Stability against breakup of a negative biexciton with hole masses 10 and 5 and electron mass 1 in a plane

Five point charges move in a continuous plane, with H = Σ pᵢ²/2mᵢ + Σᵢ<ⱼ qᵢqⱼ/rᵢⱼ and ħ = 1. Particles 1 to 5 have charges +1, +1, −1, −1, −1 and masses 10, 5, 1, 1, 1. E is the bottom of the spectrum, at zero total momentum. No exclusion principle is imposed, as if identical particles were bosons or all had different internal states. Labels such as 13 name groups of particles. Is there a bound state, and by how much?

All bounds are rounded outwards (lower ones down, upper ones up). Percentages come from the printed numbers and, except the first trial function's, are rounded down.

By the HVZ theorem the continuum starts at the lowest breakup into two fragments. A trial energy proves binding only against lower bounds on those. A fragment with no attraction counts as 0, and a pair with attraction −g/r and ν = 1/mᵢ + 1/mⱼ has −2g²/ν. Triples are bounded below by a verified local energy (Barta) or by their pairs, and quadruples by a splitting into triples. Upper bounds come from Gaussians or from their own breakups. Rounded outwards:
13, 14, 15: g = 1, ν = 1.1, energy [−1.8182, −1.8181]
23, 24, 25: g = 1, ν = 1.2, energy [−1.6667, −1.6666]
123, 124, 125: [−2.1010, −2.0842], at least 14% below its pair 13
134, 135, 145: [−2.0426, −2.0295], at least 11% below its pair 13
234, 235, 245: [−1.8700, −1.8573], at least 11% below its pair 23
1234, 1235, 1245: [−4.8883, −3.9899]
1345: [−2.7336, −2.0295]
2345: [−2.5063, −1.8573]

The breakups, up to symmetry, are:
fragments | their charges | energy
1234 + 5 | 0, −1 | [−4.8883, −3.9899]
134 + 25 | −1, 0 | [−3.7093, −3.6961]
234 + 15 | −1, 0 | [−3.6882, −3.6754]
123 + 45 | +1, −2 | [−2.1010, −2.0842]
1345 + 2 | −2, +1 | [−2.7336, −2.0295]
2345 + 1 | −2, +1 | [−2.5063, −1.8573]
345 + 12 | −3, +2 | 0
The lowest is 1234 + 5.

A first trial function is exp(−Σ aᵢⱼrᵢⱼ²), with a₁₃ = a₁₄ = a₁₅ = 0.34, a₂₃ = a₂₄ = a₂₅ = 0.30 and the rest zero. Its kinetic energy is Σaν ≈ (3 × 0.34 × 1.1 + 3 × 0.30 × 1.2) ≈ 2.20. Each ⟨1/r⟩ is √(2π/Ω), where Ω is the pair's resistance in a network of conductances aᵢⱼ: Ω₁₂ = 2.092, Ω₁₃ = Ω₁₄ = Ω₁₅ = 2.022, Ω₂₃ = Ω₂₄ = Ω₂₅ = 2.153, Ω₃₄ = Ω₃₅ = Ω₄₅ = 3.125. The potential energy is 1.733 − 3 × 1.763 − 3 × 1.708 + 3 × 1.418 ≈ −4.43. The total, about −2.23, is 54% short of −4.8883.

Sums of such Gaussians, symmetrized and with every aᵢⱼ locally optimized as a random search adds terms, under a growing cap on their widths, give in ball arithmetic the upper bounds U. Margins are relative, and rounded down.
Gaussians | U | margin below −4.8883 | below −3.9899 (no proof) | seconds
1 | −3.23 | −34.0% | −19.1% | 0.05
4 | −4.01 | −18.0% | 0.503% | 0.2
12 | −4.40 | −9.99% | 10.2% | 1.0
35 | −4.4666 | −8.63% | 11.9% | 3.3
100 | −4.4802 | −8.35% | 12.2% | 9.3
300 | −4.4821 | −8.31% | 12.3% | 53

The best U is 0.49 below the fragments' own upper bound, but two upper bounds prove nothing. Binding stays unproved until 1234 + 5 can be shown to lie above −4.4821. A separate splitting of H into triples gives E ≥ −7.266, so the binding energy is at most 3.28.

In the last trial state (⟨1/r⟩ is rounded so as to raise the energy, and ⟨r⟩ is uncertified):
pairs | qᵢqⱼ | ⟨1/r⟩ | ⟨r⟩ | ⟨r⟩ of the pair alone
12 | +1 | 1.7998 | 0.744 | –
13, 14, 15 | −1 | 2.5358 | 0.825 | 0.550
23, 24, 25 | −1 | 2.4041 | 0.852 | 0.600
34, 35, 45 | +1 | 1.3521 | 1.19 | –